The local spin of S in hydrogen sulfide from density matrices under an energy cap

Hydrogen sulfide, H₂S, lies in the yz plane, with z pointing from S along the bisector of its two equal bonds. It has S–H = 1.35 Å and ∠HSH = 92°. Ĥ is the Coulomb Hamiltonian of 8 electrons (10 more are frozen) in 6 orbitals: 4a₁² 2b₂² 5a₁² 2b₁² of Hartree–Fock (RHF) in cc-pVDZ, and the 2 virtual combinations closest to the STO-3G space. Its rounded integrals define a finite-basis problem, not the continuum one. Energies are in mEh, with totals counted from E(RHF) = −398.694 Eh. The Fock levels are 4a₁ −976 (73% on S), 2b₂ −581 (52% on H), 5a₁ −495 (79% on S), 2b₁ −380 (100% on S), 3b₂ 370 (52% on S) and 6a₁ 446 (52% on H). Percentages are uncertified weights of orbitals on sets of like atoms and, below, of vectors in excitations i → a of the RHF determinant (only the largest are listed).

ψ is the lowest of 37 ¹A₁ states (in C₂v), and A is the local spin of S, S² of the electrons in its valence atomic orbitals. Operators are projected on these states. Atomic orbitals are the valence STO-3G functions, projected on the active orbitals and Löwdin-orthogonalized. Enclose ⟨A⟩ in ψ by semidefinite programs over the 135 elements of the one- and two-electron density matrices, given the electron number N, the spin S and an upper bound U on the energy. Bounds are rounded outwards. Widths are taken from the printed bounds; other table entries, intermediate steps and diagnostics use unrounded values.

On the ¹A₁ states, verified factorizations give A₋ = 0 ≤ A ≤ A₊ = 2. Every state has ⟨O†O⟩ ≥ 0 for O ~ aa (D), a†a† (Q) and a†a (G), and ⟨O†O + OO†⟩ ≥ 0 for aaa (T1) and a†aa (T2). For O ~ a†a that keep its spin and spatial symmetry, the eigenstate ψ also obeys 4 Brillouin equations ⟨[Ĥ, O]⟩ = 0 (B) and, being the lowest, stability, ⟨[O†, [Ĥ, O]]⟩ ≥ 0 (St). So ⟨A⟩ lies between the extremes of A over all density matrices that pass these tests and have ⟨Ĥ⟩ ≤ U; no gap is needed. With U = −33.77, from full CI, verified dual solutions give these intervals, whose widths are in units of 0.168, the distance from RHF's 0.748 to the uncertified true 0.916:
conditions | largest block | seconds | energy ≥ | ⟨A⟩ | width
D and occupations ≤ 2 | 10 | 0.18 | −2001 | [−4.51, 7.51] | 72
DQ | 10 | 0.24 | −58 | [0.72, 1.14] | 2.5
DQG | 14 | 0.30 | −35.1 | [0.87, 0.99] | 0.71
DQG + B | 14 | 0.41 | −35.1 | [0.87, 0.99] | 0.71
DQG + T1 + T2 | 72 | 2.9 | −33.783 | [0.9119, 0.9208] | 0.053
DQG + T1 + T2 + B | 72 | 3.1 | −33.783 | [0.9119, 0.9208] | 0.053

B removes under 3% of the DQG width. It cannot raise the energy bound, since the relaxed set is closed under orbital rotations. T1 and T2 take the distance from that bound to U from 1.33 to 0.013, for which a square-root law predicts a width of 0.12×√(0.013/1.33) ≈ 0.012; it is 0.0089. Keeping occupations between 0 and 2, DQG + B gives [0.86, 0.99] without D, [0.80, 1.09] without Q and [0.72, 1.14] without G.

On states of this N and S, with the squares O†O sorted by O's spin, the DQG certificates read, with rounded multipliers, A − 0.87 ⪰ 0.0280(U − Ĥ) + squares, whose mean in ψ includes 31% from singlet G, 24% from triplet Q and 23% from triplet G; and 0.99 − A ⪰ 0.0175(U − Ĥ) + squares, whose mean in ψ includes 41% from singlet G, 37% from triplet G and 19% from singlet Q. DQG's extreme one-electron density matrices (uncertified) differ most in:
element | at the minimum | in ψ | at the maximum
3b₂ | 0.024 | 0.028 | 0.041
2b₂ | 1.979 | 1.974 | 1.963
6a₁ | 0.020 | 0.023 | 0.032
5a₁–6a₁ | −0.012 | −0.014 | −0.020
The minimum has |⟨[Ĥ, O]⟩| = 3.0 for the rotation of 2b₂ into 3b₂, and a violated doublet T2 condition, led by a†(3b₂) a(6a₁) a(5a₁). The maximum has |⟨[Ĥ, O]⟩| = 4.8 for the rotation of 5a₁ into 6a₁, and a violated doublet T2 condition, led by a†(6a₁) a(3b₂) a(3b₂).

Looser caps give these intervals, beside the extremes over genuine states under the same cap:
cap U | all ¹A₁ states (uncertified) | DQG | DQG + B | DQG + B + St
none | – | [A₋, A₊] | [A₋, 1.95] | [A₋, 1.95]
0 (RHF) | [0.68, 1.17] | [0.66, 1.19] | [0.67, 1.18] | [0.67, 1.18]
−33.3 (CISD) | [0.887, 0.946] | [0.86, 1.00] | [0.86, 1.00] | [0.86, 1.00]
−33.77 (full CI) | [0.9128, 0.9198] | [0.87, 0.99] | [0.87, 0.99] | [0.87, 0.99]

The RHF value, 0.74822, is first excluded by DQG, and DQG + T1 + T2 proves that correlation in this space raises ⟨A⟩ by 0.1636 to 0.1726.